Weighted cluster bounds for the t–J–V model on the plaquette ladder at n = 3/4

Spin-½ electrons move on an infinite one-dimensional lattice with sites A, B, C and D in each cell, and the operators c are projected so that no site is doubly occupied. Each cell's bonds, with the far end's cell offset in brackets, are of three types:
  α (in plaquettes): A–B, C–D, with t = 1, V = 0.5, J = 0.4
  β (in plaquettes): A–C, B–D, with t = 1, V = 0.5, J = 0.4
  γ (between plaquettes): B–A(1), D–C(1), with t = 0.5, V = 0.25, J = 0.1
Each site has three bonds.

  H = Σ_bonds [−t T_ij + V n_i n_j + J(S_i·S_j − (1/4) n_i n_j)],

with T_ij = Σ_σ (c†_iσ c_jσ + h.c.), n_i = n_i↑ + n_i↓ and S_i the spin at i. There are n = 3/4 electrons per site, or 3 per cell, and e is the ground-state energy per site. How well do clusters of 2 to 10 sites bound e from below?

Bounds are rounded outwards (lower ones down, upper ones up), and a tiny safety margin can shift even round values. Unless stated otherwise, gaps and percentages come from the printed numbers.

Single bonds. Sharing each site's terms equally among its bonds writes H − μ Σ n_i, with μ = 3.3, as a sum of two-site operators h.
  α, 2 per cell: h = −T_12 + 0.4 S_1·S_2 + 0.4 n_1 n_2 − 1.1(n_1 + n_2). With N = 0 to 2 electrons the lowest levels are 0, −2.1 and −2.1.
  β, 2 per cell: the same h as α.
  γ, 2 per cell: h = −0.5 T_12 + 0.1 S_1·S_2 + 0.225 n_1 n_2 − 1.1(n_1 + n_2). The levels are 0, −1.6 and −2.05.
A cell has ⟨Σ n_i⟩ = 3, so e ≥ [2 × (−2.1) + 2 × (−2.1) + 2 × (−2.05) + 3.3 × 3]/4 = −0.6500.

Upper bounds come from trial states. Uncorrelated sites, filled at random, have energy 369/1280. A Fermi sea with one fixed spin direction on each site (a net spin of 0.38 per site) gives e ≤ −0.1942. Matrix-product states of bond dimension 16, 40 and 100 give e ≤ −0.2627, −0.2684 and −0.2697. A gap is the distance from a lower bound to −0.2697, relative to the energy 369/1280 + 0.2697 ≈ 0.5580 gained over the uncorrelated sites.

Anderson's clusters. Averaging a ground state over the lattice's symmetries keeps its energy and gives equivalent terms equal means. All sites are equivalent. So if a cluster operator h has the same total coefficient, for each type of term, as one cell of H − μ Σ n_i, then 4e − 3μ = ⟨h⟩, which is at least the lowest level λ of h over all sectors of particle number and Sᶻ. Each bound has its own best μ, and a cluster's means refer to a mixture of the lowest states of h with the right density. Several clusters (I, II, …) may share h, and then their λ add. In equal sharing, each of them counts once for every symmetric copy that it has per cell. The table gives the lower bound on e when each total is shared equally, and when the shares are optimized. Sites are named by position, so B1 is site B of cell 1.
row | sites | shape | bonds | largest sector | equal weights | optimized | gap | seconds
(a) | A0 B0 C0; B0 D0 A1 | path; path | 1α 1β; 1β 1γ | 6 | −0.6436 | −0.5099 | 43% | <0.1
(b) | A0 B0 D0 A1 | star | 1α 1β 1γ | 12 | −0.6641 | −0.4499 | 32% | <0.1
(c) | A0 B0 C0 D0 A1 | 4-ring, one dangling site | 2α 2β 1γ | 30 | −0.3954 | −0.3317 | 11% | 0.1
(d) | A0 B0 C0 D0 A1 C1 | two 4-rings | 2α 3β 2γ | 90 | −0.3749 | −0.3085 | 7.0% | 0.2
(e) | A0 B0 C0 D0 A1 B1 C1 | two 4-rings, one dangling site | 3α 3β 2γ | 210 | −0.3606 | −0.3042 | 6.2% | 0.5
(f) | A0 B0 C0 D0 A1 B1 C1 D1 | three 4-rings | 4α 4β 2γ | 560 | −0.3410 | −0.2971 | 4.9% | 0.4
(g) | A0 B0 C0 D0 A1 B1 C1 D1 A2 | three 4-rings, one dangling site | 4α 4β 3γ | 1680 | −0.3369 | −0.2908 | 3.8% | 4
(h) | A0 B0 C0 D0 A1 B1 C1 D1 A2 C2 | four 4-rings | 4α 5β 4γ | 4200 | −0.3307 | −0.2841 | 2.6% | 8
With equal weights (b) loses to some smaller cluster. Optimized, (d) with 6 sites beats every equal-weight row.

Number the sites as listed, from 1. Row (a) has bonds α 12, β 13 in I and β 12, γ 13 in II. Its optimized weights, at μ = 3.18, round to
  h on I = −2 T_12 − 1.08 T_13 + 0.8 S_1·S_2 + 0.64 S_1·S_3 + 0.8 n_1 n_2 + 0.5 n_1 n_3 − 3.65 n_1 − 2.55 n_2 − 1.45 n_3.
  h on II = −0.92 T_12 − T_13 + 0.16 S_1·S_2 + 0.2 S_1·S_3 + 0.3 n_1 n_2 + 0.45 n_1 n_3 − 2.49 n_1 − 1.19 n_2 − 1.39 n_3.
With 0, 1, 2, … electrons the lowest levels are about 0.00, −5.37, −7.080, −7.077 on I; 0.00, −3.38, −4.500, −4.502 on II. The proved minima give e ≥ [−7.0801 − 4.5017 + 3.18 × 3]/4 ≥ −0.5105. A separate certificate, not shown, has less rounded coefficients, and its own minima over all particle numbers give −0.5099.

Row (c) has bonds α 12 34, β 13 24, γ 25. Its optimized weights, at μ = 2.23, round to
  h = −1.1 T_12 − 0.9 T_34 − 0.9 T_13 − 1.1 T_24 − T_25 + 0.63 S_1·S_2 + 0.17 S_3·S_4 + 0.17 S_1·S_3 + 0.63 S_2·S_4 + 0.2 S_2·S_5 + 0.33 n_1 n_2 + 0.47 n_3 n_4 + 0.47 n_1 n_3 + 0.33 n_2 n_4 + 0.45 n_2 n_5 − 1.61 n_1 − 2.87 n_2 − 1.81 n_3 − 1.61 n_4 − 1.02 n_5.
The levels are about 0.00, −4.33, −7.16, −8.020, −8.019, −7.68. The proved minimum gives e ≥ [−8.0198 + 2.23 × 3]/4 ≥ −0.3325. A separate certificate with less rounded coefficients gives −0.3317.

Row (d) has bonds α 12 34, β 13 24 56, γ 25 46. Its optimized weights, at μ = 2.25, round to
  h = −2(T_12 + T_34)/2 − 0.75 T_13 − 0.96 T_24 − 0.29 T_56 − (T_25 + T_46)/2 + 0.8(S_1·S_2 + S_3·S_4)/2 + 0.22 S_1·S_3 + 0.43 S_2·S_4 + 0.15 S_5·S_6 + 0.2(S_2·S_5 + S_4·S_6)/2 + 0.8(n_1 n_2 + n_3 n_4)/2 + 0.39 n_1 n_3 + 0.45 n_2 n_4 − 0.04 n_5 n_6 + 0.45(n_2 n_5 + n_4 n_6)/2 − 3.21(n_1 + n_3)/2 − 4.69(n_2 + n_4)/2 − 1.1(n_5 + n_6)/2.
The levels are about 0.00, −3.99, −6.70, −7.52, −7.984, −7.984, −7.80. The proved minimum gives e ≥ [−7.9843 + 2.25 × 3]/4 ≥ −0.3086. A separate certificate with less rounded coefficients gives −0.3085.

Row (f) has bonds α 12 34 56 78, β 13 24 57 68, γ 25 47. In its certificate, at μ = 2.05, h is the sum over rows of the coefficient times the average of the operators.
operators | equal share | mean at equal shares (uncertified) | optimized coefficient, rounded
T_ij on β bonds, total −2:
  T_13, T_68 | 1/2 | 0.15 | −0.82
  T_24, T_57 | 1/2 | 0.47 | −1.18
S_i·S_j on β bonds, total 0.8:
  S_1·S_3, S_6·S_8 | 1/2 | −0.51 | 0
  S_2·S_4, S_5·S_7 | 1/2 | −0.15 | 0.8
n_i n_j on β bonds, total 0.8:
  n_1 n_3, n_6 n_8 | 1/2 | 0.77 | 0.24
  n_2 n_4, n_5 n_7 | 1/2 | 0.33 | 0.56
n_i, total −8.2:
  n_1, n_3, n_6, n_8 | 1/2 | 0.88 | −2.72
  n_2, n_4, n_5, n_7 | 1/2 | 0.62 | −5.48
The terms that leave no choice add −2(T_12 + T_34 + T_56 + T_78)/4 − (T_25 + T_47)/2 + 0.8(S_1·S_2 + S_3·S_4 + S_5·S_6 + S_7·S_8)/4 + 0.8(n_1 n_2 + n_3 n_4 + n_5 n_6 + n_7 n_8)/4 + 0.2(S_2·S_5 + S_4·S_7)/2 + 0.45(n_2 n_5 + n_4 n_7)/2.
The levels are about 0.00, −2.62, −4.68, −5.95, −7.04, −7.332, −7.338, −7.21, −6.96. The proved minimum gives e ≥ [−7.3382 + 2.05 × 3]/4 ≥ −0.2971. Equal weights let ⟨n_1 n_3⟩ exceed ⟨n_2 n_4⟩ by 0.44, and the optimum brings both to about 0.53.

Reweighting (f) gains 0.0439, or 62% of its gap at equal weights. By the unrounded bounds of separate runs, reweighting only n_i gives 75% of that gain, only n_i n_j gives 67%, only S_i·S_j gives 53% and only T_ij gives 24%. Reweighting all but n_i gives 96%, all but n_i n_j gives over 99%, all but S_i·S_j gives 87% and all but T_ij gives 97%.

The gap 0.0274 of (f) splits among the terms of H by the difference of their uncertified means:
term | coefficient per site | mean in the bound | in the best trial state | part of the gap
T_ij on α bonds | −0.5 | 0.413 | 0.388 | 0.013
T_ij on β bonds | −0.5 | 0.362 | 0.375 | −0.007
T_ij on γ bonds | −0.25 | 0.398 | 0.314 | 0.021
S_i·S_j on α bonds | 0.2 | −0.327 | −0.264 | 0.013
n_i n_j on α bonds | 0.2 | 0.525 | 0.528 | 0.001
S_i·S_j on β bonds | 0.2 | −0.045 | −0.139 | −0.019
n_i n_j on β bonds | 0.2 | 0.526 | 0.527 | 0.0002
S_i·S_j on γ bonds | 0.05 | −0.092 | −0.009 | 0.004
n_i n_j on γ bonds | 0.1125 | 0.523 | 0.532 | 0.001

Result: −0.2841 ≤ e ≤ −0.2697, a gap of 2.6%. The lower bound comes from row (h), by a separate certificate that is not shown. The best mean-field energy found, −0.1942, is too high by 0.0755 to 0.0899.